Classical Heisenberg spins on the oblique lattice, with J₁, J₂, J₃, J₅ and J₆

The infinite oblique lattice consists of the integer points (x, y), with metric R² = 3x² + 2xy + 4y². Each site has a classical unit vector S in three dimensions, and H = Σ J Sᵢ·Sⱼ, counting each pair once, with couplings labelled by symmetry class.

class | R² | example | pairs per site
1 | 3 | (0,0) to (1,0) | 1
2 | 4 | (0,0) to (0,1) | 1
3 | 5 | (1,0) to (0,1) | 1
5 | 12 | (2,0) to (0,1), no site at its midpoint | 1
6 | 15 | (1,0) to (0,2) | 1

Bound the ground-state energy per site, E₀, for (J₁, J₂, J₃, J₅, J₆) = (−20, 9, −4, 6, 6), (6, 2, 2, 2, 1), (12, −11, −13, −8, −7) and (−6, −1, 2, 1, −1).

Decimal bounds are rounded outwards (lower ones down, upper ones up). The field that saturates the spins is rounded up, and gaps come from the printed bounds.

The Luttinger–Tisza method relaxes |S| = 1 on every site to ⟨|S|²⟩ = 1 on average. The energy is then a quadratic form in Fourier modes, so E₀ ≥ min λ(k), where λ is Λ = ½ Σ J e^(ik·r), summed over the separations r. Here k·r = ux + vy.
Λ = J₁ cos u + J₂ cos v + J₃ cos(u−v) + J₅ cos(2u−v) + J₆ cos(u−2v)

Symmetric points of the zone give:
k₁ = (0°, 0°): J₁ + J₂ + J₃ + J₅ + J₆
k₂ = (180°, 0°): J₂ + J₅ − J₁ − J₃ − J₆
k₃ = (0°, 180°): J₁ − J₂ − J₃ − J₅ + J₆
k₄ = (180°, 180°): J₃ − J₁ − J₂ − J₅ − J₆

For (−20, 9, −4, 6, 6), in terms of each class's mean C = ⟨Sᵢ·Sⱼ⟩, the energy per site is E = −20C₁ + 9C₂ − 4C₃ + 6C₅ + 6C₆ ≥ −45. A squared sum of the spins a, b, c, … of a cluster is never negative, and averaging it over the cluster's symmetry images constrains these means. Brackets give the classes of its pairs. Elaborate squares can do better than simple ones, but are listed only where they match the best bound from λ.
On the triangle a (1,0), b (0,1), c (0,2) [bc in class 2; ab in 3; ac in 6], L₁ = ⟨|a + b + c|²⟩ = 3 + 2C₂ + 2C₃ + 2C₆ ≥ 0.
On the parallelogram a (0,0), b (1,0), c (−1,1), d (0,1) [ab, cd in 1; ad in 2; ac, bd in 3; bc in 5], ⟨|a − b − c + d|²⟩ = 4 − 4C₁ + 2C₂ − 4C₃ + 2C₅, so L₂ = 2 − 2C₁ + C₂ − 2C₃ + C₅ ≥ 0.
On (1,0), (2,0), (0,1) [ab in 1; ac in 3; bc in 5], ⟨|2b + c − a|²⟩ = 6 − 4C₁ − 2C₃ + 4C₅, so L₃ = 3 − 2C₁ − C₃ + 2C₅ ≥ 0. So E + 59/2 = (5/2)L₁ + 4L₂ + L₃ + 10(1 − C₁) + (1 + C₆) ≥ 0.
In floating point, λ = −3, 33, −25, −5 at the symmetric points. The least found is −28.6121, at k = (−4.7°, 114.5°). A grid of N steps along each reciprocal period misses at most B(2π/N)²/8, where B sums bounds on Λ's second derivatives in those phases. With B = 97, the grids N = 8, 64, 8192 (refined only where needed, in interval arithmetic) have the least λ = −27.7782, −28.6020, −28.6121, and so prove E₀ ≥ −35.3, −28.72, −28.6122.
Coplanar spins at azimuth k·r on the site at r, with k = (−4.7°, 114.5°), all at polar angle 90° (as whenever none is given), have C = (0.996637, −0.414693, −0.487860, −0.557745, −0.592013) and E ≤ −28.6120. So −28.6122 ≤ E₀ ≤ −28.6120. Relative to the size of the upper bound, the gaps were 57% (bonds), 3.1% (squares) and 0.00070% (Luttinger–Tisza, all from the grid and rounding). The lower bound used only ⟨|S|²⟩ = 1, so it holds for every mode. The uniform mode has eigenvalue −3, so at magnetization M, E ≥ −28.6122 + 25.6122M², and a field h ≥ 51.23, which adds −hM, saturates the spins.

For (6, 2, 2, 2, 1), E = 6C₁ + 2C₂ + 2C₃ + 2C₅ + C₆ ≥ −13.
On (0,0), (1,0), (0,1) [ab in 1; ac in 2; bc in 3], ⟨|2a + b + c|²⟩ = 6 + 4C₁ + 4C₂ + 2C₃, so L₄ = 3 + 2C₁ + 2C₂ + C₃ ≥ 0.
On the sites of L₃, ⟨|a + 2b + c|²⟩ = 6 + 4C₁ + 2C₃ + 4C₅, so L₅ = 3 + 2C₁ + C₃ + 2C₅ ≥ 0. So E + 9 = L₄ + L₅ + 2(1 + C₁) + (1 + C₆) ≥ 0.
Here λ = 13, −5, 1, −9 at the symmetric points. The least found is −9, at k₄.
Collinear spins with k = (180°, 180°) have C = (−1, −1, 1, −1, −1) and E = −9. So E₀ = −9. The gaps were 44% (bonds) and 0 (squares).

For (12, −11, −13, −8, −7), E = 12C₁ − 11C₂ − 13C₃ − 8C₅ − 7C₆ ≥ −51.
On the sites of L₂, ⟨|a + b − c − d|²⟩ = 4 + 4C₁ − 2C₂ − 4C₃ − 2C₅, so L₆ = 2 + 2C₁ − C₂ − 2C₃ − C₅ ≥ 0. So E + 27 = 6L₆ + 5(1 − C₂) + (1 − C₃) + 2(1 − C₅) + 7(1 − C₆) ≥ 0.
Here λ = −27, −11, 37, 1 at the symmetric points. The least found is −27, at k₁.
Collinear spins with k = (0°, 0°) have C = (1, 1, 1, 1, 1) and E = −27. So E₀ = −27. The gaps were 89% (bonds) and 0 (squares).

For (−6, −1, 2, 1, −1), E = −6C₁ − C₂ + 2C₃ + C₅ − C₆ ≥ −11.
On the sites of L₄, ⟨|2b + c − a|²⟩ = 6 − 4C₁ − 2C₂ + 4C₃, so L₇ = 3 − 2C₁ − C₂ + 2C₃ ≥ 0. So E + 9 = L₇ + 4(1 − C₁) + (1 + C₅) + (1 − C₆) ≥ 0.
Here λ = −5, 5, −9, 9 at the symmetric points. The least found is −9, at k₃.
Collinear spins with k = (0°, 180°) have C = (1, −1, −1, −1, 1) and E = −9. So E₀ = −9. The gaps were 22% (bonds) and 0 (squares).